Proving Temple's hypothesis for ¹A₁, ³A₁ and ³B₂ in LiHeH₂⁵⁺ (triangle with a tail, R = 1.25 bohr)

Two electrons move in the continuum around fixed nuclei: H(1), H(2) and He form an equilateral triangle of side R, and Li is a distance R beyond He, on the line from the triangle's centre, where R = 1.25. In atomic units Ĥ = h₁ + h₂ + 1/r₁₂, with h = −∇²/2 − 1/r_H(1) − 1/r_H(2) − 2/r_He − 3/r_Li. Energies omit the nuclear repulsion, 1/1.25 + 2·2/1.25 + 6/1.25 + 2·3/2.4148 ≈ 11.285. The point group is C2v, with H(1) at (0, 0.63, −1.31), H(2) at (0, −0.63, −1.31), He at (0, 0, −0.23) and Li at (0, 0, 1.02). In each of the sectors ¹A₁ (totally symmetric), ³A₁ and ³B₂ (transforming like y), the levels are E₀ ≤ E₁ ≤ …, with each multiplet counted once. How much repulsion must a bound on E₁ keep for Temple's inequality to bound E₀?

Bounds are rounded outwards (lower ones and ρ down, upper ones up). Gaps and widths come from the printed numbers, and the gaps are rounded up.

For a normalized ψ of K symmetrized correlated Gaussians, λ = ⟨Ĥ⟩ is an upper bound and r = (Ĥ − λ)ψ is the residual. If λ < ρ ≤ E₁, then (Ĥ − E₀)(Ĥ − ρ) ≥ 0, which gives Temple's E₀ ≥ λ − ‖r‖²/(ρ − λ). Even with half its kinetic energy, h is certified to stay above −13.1. So with T the electrons' kinetic energy and any s > 0, Ĥ + c ≥ (T + s)/2 for c = 26.2 + s/2. Dividing the product by Ĥ + c discounts the residual's short wavelengths, and gives the weighted bound E₀ ≥ λ − μ(ρ + c)/(ρ − λ) for a certified μ ≥ 2⟨r|(T + s)⁻¹|r⟩. Both norms are rounded up far enough to cover the rounding of λ.

The states of h below −1.23 are counted by the eigenvalues above 1 of its Birman–Schwinger kernel. Expanding that in 2024 Sturmians, with a bound on the rest, shows that eigenvalue number 28 is at most 0.975, so there are only 27: 12×a₁ + 6×b₂ + 6×b₁ + 3×a₂. Gaussian orbitals |i⟩ approximate those, and 2×b₂ + 2×b₁ + 3×a₁ more, marked °, allow for correlation. Bounds on their residuals prove h ≥ Σ eᵢ|i⟩⟨i| − 1.23(1 − P), where P projects on all 34. These are the main ones used below, with their radius about the centre of charge, their mean inverse distance from each kind of centre (which shows where they sit) and their e:

orbital | √⟨r²⟩ | ⟨1/r_H(1)⟩ | ⟨1/r_He⟩ | ⟨1/r_Li⟩ | e
1a₁ | 1.05 | 0.46 | 1.02 | 2.72 | −7.079
2a₁ | 0.917 | 0.81 | 2.00 | 1.12 | −5.566
3a₁ | 1.57 | 1.12 | 0.99 | 0.63 | −3.594
1b₂ | 1.42 | 0.68 | 0.87 | 0.73 | −3.501
4a₁ | 1.9 | 0.44 | 0.65 | 0.80 | −2.766
2b₂ | 1.8 | 0.77 | 0.66 | 0.69 | −2.736
5a₁ | 2.2 | 0.45 | 0.71 | 0.76 | −2.434
7a₁ | 2.6 | 0.59 | 0.57 | 0.52 | −1.875
4b₂ | 2.5 | 0.54 | 0.48 | 0.51 | −1.724
5b₂ | 3.4 | 0.39 | 0.38 | 0.38 | −1.474
13a₁° | 2.3 | 0.63 | 0.93 | 1.23 | −0.950
8b₂° | 2.4 | 0.69 | 0.68 | 0.99 | −0.528

Without repulsion a configuration has its bare energy, the sum of its e. A state with an electron outside P is only known to lie above −7.079 − 1.23 = −8.309, a ceiling on every bound from these orbitals. Bazley's projection restores part of the repulsion: by Cauchy–Schwarz, 1/r₁₂ is at least the operator that is (Q r₁₂ Q)⁻¹ on a set Q of configurations and 0 elsewhere, so that replacement lowers every level. A bound is set either by an eigenvalue of the matrix inside Q or by something left outside. Q starts from the lowest two configurations. Each later step adds the lowest one outside if that holds the bound down, and otherwise the one that gains most at that step. The first few give a certificate: with their bare energies D on a diagonal and a rounded matrix M ≥ Q r₁₂ Q, completing squares in D + M⁻¹ − x leaves as many negative ones as there are eigenvalues below x. That is done with the exact M⁻¹ and shown rounded, without terms under 0.0005, and rounding M and x can leave it a little below the table's row for the same configurations. The conclusions use each table's last row, and not these short certificates. Each table also shows how far below λ the two bounds on E₀ fall with that ρ, rounded up.

¹A₁ has 15·16/2 (a₁⊗a₁) + 8·9/2 (b₂⊗b₂) + 8·9/2 (b₁⊗b₁) + 3·4/2 (a₂⊗a₂) = 198 configurations. With K = 256 (83 s), λ = −12.7050689, ‖r‖² = 0.384, s = 5, c = 28.7 and μ = 5.13×10⁻⁶.

added to Q | its bare energy | ρ set by | ρ | ρ − λ | Temple gap | weighted gap
nothing |  | 1a₁ 2a₁ | −12.645 | 0.0600689 | 6.40 | 0.0013712
(1a₁)² | −7.079 − 7.079 = −14.158 | 1a₁ 2a₁ | −12.645 | 0.0600689 | 6.40 | 0.0013712
1a₁ 2a₁ | −7.079 − 5.566 = −12.645 | Q's matrix | −11.713 | 0.9920689 | 0.388 | 0.0000879
1a₁ 3a₁ | −7.079 − 3.594 = −10.673 | Q's matrix | −11.670 | 1.0350689 | 0.371 | 0.0000845
1a₁ 7a₁ | −7.079 − 1.875 = −8.954 | Q's matrix | −11.660 | 1.0450689 | 0.368 | 0.0000837
1a₁ 13a₁° | −7.079 − 0.950 = −8.029 | Q's matrix | −11.645 | 1.0600689 | 0.363 | 0.0000826
2a₁ 4a₁ | −5.566 − 2.766 = −8.332 | Q's matrix | −11.637 | 1.0680689 | 0.360 | 0.0000820
all 198 |  | Q's matrix | −11.568 | 1.1370689 | 0.338 | 0.0000773

Dropping the repulsion already gives ρ > λ. For the first three, with x = −11.672:

rows of M | rows of M⁻¹, to four decimals | diagonal of D + M⁻¹ − x
0.832  −0.241  0.045 | 1.2766  0.2625  0.0251 | −1.2094
−0.241  1.212  −0.418 | 0.2625  0.9404  0.1831 | −0.0326
0.045  −0.418  2.082 | 0.0251  0.1831  0.5165 | 1.5155

The quadratic form is about 1.516(v₃ + 0.017v₁ + 0.121v₂)² − 1.210(v₁ − 0.214v₂)² + 0.0010v₂². Outside Q nothing is below (2a₁)² at −11.132, so E₁ ≥ −11.672, against the table's −11.670.

³A₁ has 15·14/2 (a₁⊗a₁) + 8·7/2 (b₂⊗b₂) + 8·7/2 (b₁⊗b₁) + 3·2/2 (a₂⊗a₂) = 164 configurations. With K = 256 (80 s), λ = −11.9124899, ‖r‖² = 0.299, s = 5, c = 28.7 and μ = 4.84×10⁻⁶.

added to Q | its bare energy | ρ set by | ρ | ρ − λ | Temple gap | weighted gap
nothing |  | 1a₁ 3a₁ | −10.673 | 1.2394899 | 0.242 | 0.0000704
1a₁ 2a₁ | −7.079 − 5.566 = −12.645 | 1a₁ 3a₁ | −10.673 | 1.2394899 | 0.242 | 0.0000704
1a₁ 3a₁ | −7.079 − 3.594 = −10.673 | Q's matrix | −10.181 | 1.7314899 | 0.173 | 0.0000518
1a₁ 7a₁ | −7.079 − 1.875 = −8.954 | Q's matrix | −10.167 | 1.7454899 | 0.172 | 0.0000514
1a₁ 13a₁° | −7.079 − 0.950 = −8.029 | Q's matrix | −10.156 | 1.7564899 | 0.171 | 0.0000511
1a₁ 5a₁ | −7.079 − 2.434 = −9.513 | Q's matrix | −10.151 | 1.7614899 | 0.170 | 0.0000510
2a₁ 3a₁ | −5.566 − 3.594 = −9.160 | Q's matrix | −10.148 | 1.7644899 | 0.170 | 0.0000509
all 164 |  | Q's matrix | −10.131 | 1.7814899 | 0.168 | 0.0000505

Dropping the repulsion already gives ρ > λ. For the first three, with x = −10.168:

rows of M | rows of M⁻¹, to four decimals | diagonal of D + M⁻¹ − x
1.519  −0.326  −0.077 | 0.6841  0.1120  0.0348 | −1.7929
−0.326  2.127  −0.436 | 0.1120  0.5033  0.0782 | −0.0017
−0.077  −0.436  2.915 | 0.0348  0.0782  0.3557 | 1.5697

The quadratic form is about −1.793(v₁ − 0.062v₂ − 0.019v₃)² + 1.570(v₃ + 0.051v₂)² + 0.0012v₂². Outside Q nothing is below 1a₁ 4a₁ at −9.845, so E₁ ≥ −10.168, against the table's −10.167.

³B₂ has 15·8 (a₁⊗b₂) + 8·3 (b₁⊗a₂) = 144 configurations. With K = 256 (61 s), λ = −9.93090, ‖r‖² = 0.514, s = 5, c = 28.7 and μ = 7.05×10⁻⁵.

added to Q | its bare energy | ρ set by | ρ | ρ − λ | Temple gap | weighted gap
nothing |  | 1a₁ 2b₂ | −9.815 | 0.11590 | 4.44 | 0.01149
1a₁ 1b₂ | −7.079 − 3.501 = −10.580 | 1a₁ 2b₂ | −9.815 | 0.11590 | 4.44 | 0.01149
1a₁ 2b₂ | −7.079 − 2.736 = −9.815 | Q's matrix | −9.271 | 0.65990 | 0.779 | 0.00208
1a₁ 5b₂ | −7.079 − 1.474 = −8.553 | Q's matrix | −9.260 | 0.67090 | 0.767 | 0.00205
1a₁ 8b₂° | −7.079 − 0.528 = −7.607 | Q's matrix | −9.251 | 0.67990 | 0.756 | 0.00202
1a₁ 4b₂ | −7.079 − 1.724 = −8.803 | Q's matrix | −9.243 | 0.68790 | 0.748 | 0.00200
2a₁ 4b₂ | −5.566 − 1.724 = −7.290 | Q's matrix | −9.241 | 0.68990 | 0.746 | 0.00199
all 144 |  | Q's matrix | −9.224 | 0.70690 | 0.728 | 0.00195

Dropping the repulsion already gives ρ > λ. For the first three, with x = −9.261:

rows of M | rows of M⁻¹, to four decimals | diagonal of D + M⁻¹ − x
1.701  −0.363  −0.035 | 0.6132  0.1167  0.0202 | −0.7058
−0.363  1.978  −0.409 | 0.1167  0.5406  0.0658 | −0.0134
−0.035  −0.409  3.424 | 0.0202  0.0658  0.3001 | 1.0081

The quadratic form is about 1.008(v₃ + 0.020v₁ + 0.065v₂)² − 0.706(v₁ − 0.163v₂)² + 0.0011v₂². Outside Q nothing is below 2a₁ 1b₂ at −9.067, so E₁ ≥ −9.261, against the table's −9.260.

Below, E₀ is enclosed by λ and the smallest gap. Separate Ritz calculations bound E₁ from above. The width of E₀'s enclosure is given relative to the ionization energy (the ion's ground energy, from a separate trial function, less this level's upper bound: −7.075 + 12.705 = 5.630 for ¹A₁, −7.075 + 11.912 = 4.837 for ³A₁, −7.075 + 9.930 = 2.855 for ³B₂).

sector | leading configurations of E₀ → E₁ (uncertified) | E₀ | width | E₁ | E₁ − E₀
¹A₁ | (1a₁)² (88%) → 1a₁ 2a₁ (84%) | [−12.7051462, −12.7050689] | 0.0014% | [−11.568, −11.453] | [1.137, 1.253]
³A₁ | 1a₁ 2a₁ (99%) → 1a₁ 3a₁ (98%) | [−11.9125404, −11.9124899] | 0.0010% | [−10.131, −10.110] | [1.781, 1.803]
³B₂ | 1a₁ 1b₂ (95%) → 1a₁ 2b₂ (93%) | [−9.93285, −9.93090] | 0.068% | [−9.224, −9.192] | [0.706, 0.741]

The second Ritz value of ψ's Gaussians, −10.106 in ³A₁ and −9.190 in ³B₂, is above E₁ and would be a false ρ. The lowest triplet is ³A₁, as the same methods give ³B₂ ≥ −9.93285, ³B₁ ≥ −9.793 and ³A₂ ≥ −8.710.